Replacing the long-range repulsion in an acyclic C₁₂H₁₄ non-Kekulé diradical by a short-range lower bound

The molecule is C₁₂H₁₄, with the SMILES [CH2]C=C(C=CC=C)C([CH2])=CC=C. Its 12 carbons, numbered in that order, have one π orbital each, and the 11 bonds are 1–2–…–7, 8–9, 10–11–12, 3–8 and 8–10. The Hamiltonian is H = −t Σ hᵢⱼ + U Σ nᵢ↑nᵢ↓ + Σ Vᵢⱼ(nᵢ − 1)(nⱼ − 1), where hᵢⱼ = Σσ (c†ᵢσ cⱼσ + h.c.) hops along a bond. Here t = 2.4 eV and U = 8 eV. The geometry is idealized as flat, with bonds of 1.4 Å and 120° angles; 1–2–3–4, 8–3–4–5, 2–3–8–10, 3–4–5–6, 4–5–6–7, 3–8–10–11 and 8–10–11–12 are trans. The last sum has each pair of atoms once. At r Å apart, Vᵢⱼ is the screened form U/(2√(1 + 0.6117r²)) rounded to 0.01 eV, which at the shortest distances gives 2.70 eV at 1.40 Å, 1.87 eV at 2.42 Å and 1.66 eV at 2.80 Å.

E₀ is the lowest energy of this finite Pariser–Parr–Pople model with 12 π electrons. How much of the repulsion can a short-range model keep, while staying below it as an operator?

Bounds are rounded outwards (lower ones down, upper ones up), and the uniform repulsion W is rounded down. Errors come from the printed numbers.

Up to one-body terms the repulsion is ½Σᵢⱼ Vᵢⱼnᵢnⱼ, with Vᵢᵢ = U. Some of its rows are:
atom 1: 8.00, 2.70, 1.87, 1.31, 1.16, 0.89, 0.78, 1.66, 1.87, 1.16, 0.98, 0.78
atom 2: 2.70, 8.00, 2.70, 1.87, 1.66, 1.16, 0.98, 1.87, 1.66, 1.31, 1.02, 0.82
atom 3: 1.87, 2.70, 8.00, 2.70, 1.87, 1.31, 1.02, 2.70, 1.87, 1.87, 1.31, 1.02
atom 4: 1.31, 1.87, 2.70, 8.00, 2.70, 1.87, 1.31, 1.87, 1.31, 1.66, 1.16, 0.98
atom 5: 1.16, 1.66, 1.87, 2.70, 8.00, 2.70, 1.87, 1.31, 1.02, 1.16, 0.89, 0.78
atom 6: 0.89, 1.16, 1.31, 1.87, 2.70, 8.00, 2.70, 1.02, 0.82, 0.98, 0.78, 0.72

Put xᵢ = nᵢ − 1, so that Σxᵢ = 0; all eigenvalues below are on such neutral vectors. If V − W is positive semidefinite on them, dropping ½x·(V − W)x can only lower the energy. This is Onsager's argument, and it leaves the repulsion W and a one-body potential. The simpler model's ground state, tried in the full H, also gives an upper bound. A uniform on-site W can be as large as V's least eigenvalue, 4.625 eV, whose charge pattern is (0.09, −0.30, 0.57, −0.33, 0.18, −0.06, 0.01, −0.53, 0.18, 0.31, −0.15, 0.04). With W = 4.62 eV, the dropped term's mean in H's numerical ground state is spread over V's eigenvectors as follows.

eigenvalue v | ⟨x²⟩ along it | ½(v − 4.62)⟨x²⟩
4.625 | 0.5427 | 0.001
4.840 | 0.5113 | 0.056
4.940 | 0.4883 | 0.078
5.124 | 0.4713 | 0.119
5.231 | 0.4475 | 0.137
5.676 | 0.3100 | 0.164
5.925 | 0.2786 | 0.182
6.958 | 0.1354 | 0.158
7.421 | 0.1712 | 0.240
9.522 | 0.0652 | 0.160
11.145 | 0.0371 | 0.121

A small semidefinite program then chooses, for each of three ranges, a W that is positive semidefinite on neutral vectors and makes that mean nearly least, and V − W ⪰ 0 is checked exactly after rounding. The longest-ranged W is not shown. The table has each entry where some W isn't 0.

atom or pair | V | W on-site | W up to one bond
1 | 8.00 | 5.38 | 5.93
2 | 8.00 | 4.58 | 5.78
3 | 8.00 | 4.51 | 5.28
4 | 8.00 | 4.73 | 5.49
5 | 8.00 | 4.87 | 5.11
6 | 8.00 | 4.48 | 5.52
7 | 8.00 | 5.82 | 6.51
8 | 8.00 | 4.35 | 5.38
9 | 8.00 | 5.34 | 5.77
10 | 8.00 | 5.02 | 5.33
11 | 8.00 | 4.26 | 5.74
12 | 8.00 | 5.96 | 6.31
1–2 | 2.70 | 0 | 0.80
2–3 | 2.70 | 0 | 0.42
3–4 | 2.70 | 0 | 0.38
3–8 | 2.70 | 0 | 0.36
4–5 | 2.70 | 0 | 0.35
5–6 | 2.70 | 0 | 0.20
6–7 | 2.70 | 0 | 0.84
8–9 | 2.70 | 0 | 0.57
8–10 | 2.70 | 0 | 0.39
10–11 | 2.70 | 0 | 0.39
11–12 | 2.70 | 0 | 0.89

Each interacting model's energy is certified by Barta's inequality in Lieb's cone of spin-reflection-positive states, in about 14 s. The best determinant found, with Sᶻ = 1, gives −19.004 eV, which is 1.966 eV above the last row's upper bound. Errors are measured from that bound, as shares of this correlation energy.

W | largest eigenvalue of V − W | dropped term's mean in H's state | Σ⟨nᵢ↑nᵢ↓⟩ in the simpler model | E₀ ≥ | E₀ ≤ | lower bound's error
none (Hartree) | 11.15 | 9.405 | degenerate | −33.496 | – | 637%
uniform on-site | 6.53 | 1.416 | 1.91 | −22.508 | −20.832 | 78%
on-site | 6.23 | 0.994 | 1.85 | −22.045 | −20.880 | 55%
up to one bond | 4.67 | 0.513 | 1.79 | −21.508 | −20.944 | 27%
up to two bonds | 2.92 | 0.313 | 1.77 | −21.294 | −20.960 | 16%
all of V | 0.00 | 0.000 | 1.73 | −20.971 | −20.970 | –

Cutting V off in the fluctuations x, while keeping the one-body potential, isn't safe. Taking U alone or U and the bonds' Vᵢⱼ as W leaves least eigenvalues of −3.38 and −3.92 eV in V − W, and gives energies of about −17.099 and −20.762 eV, both above E₀.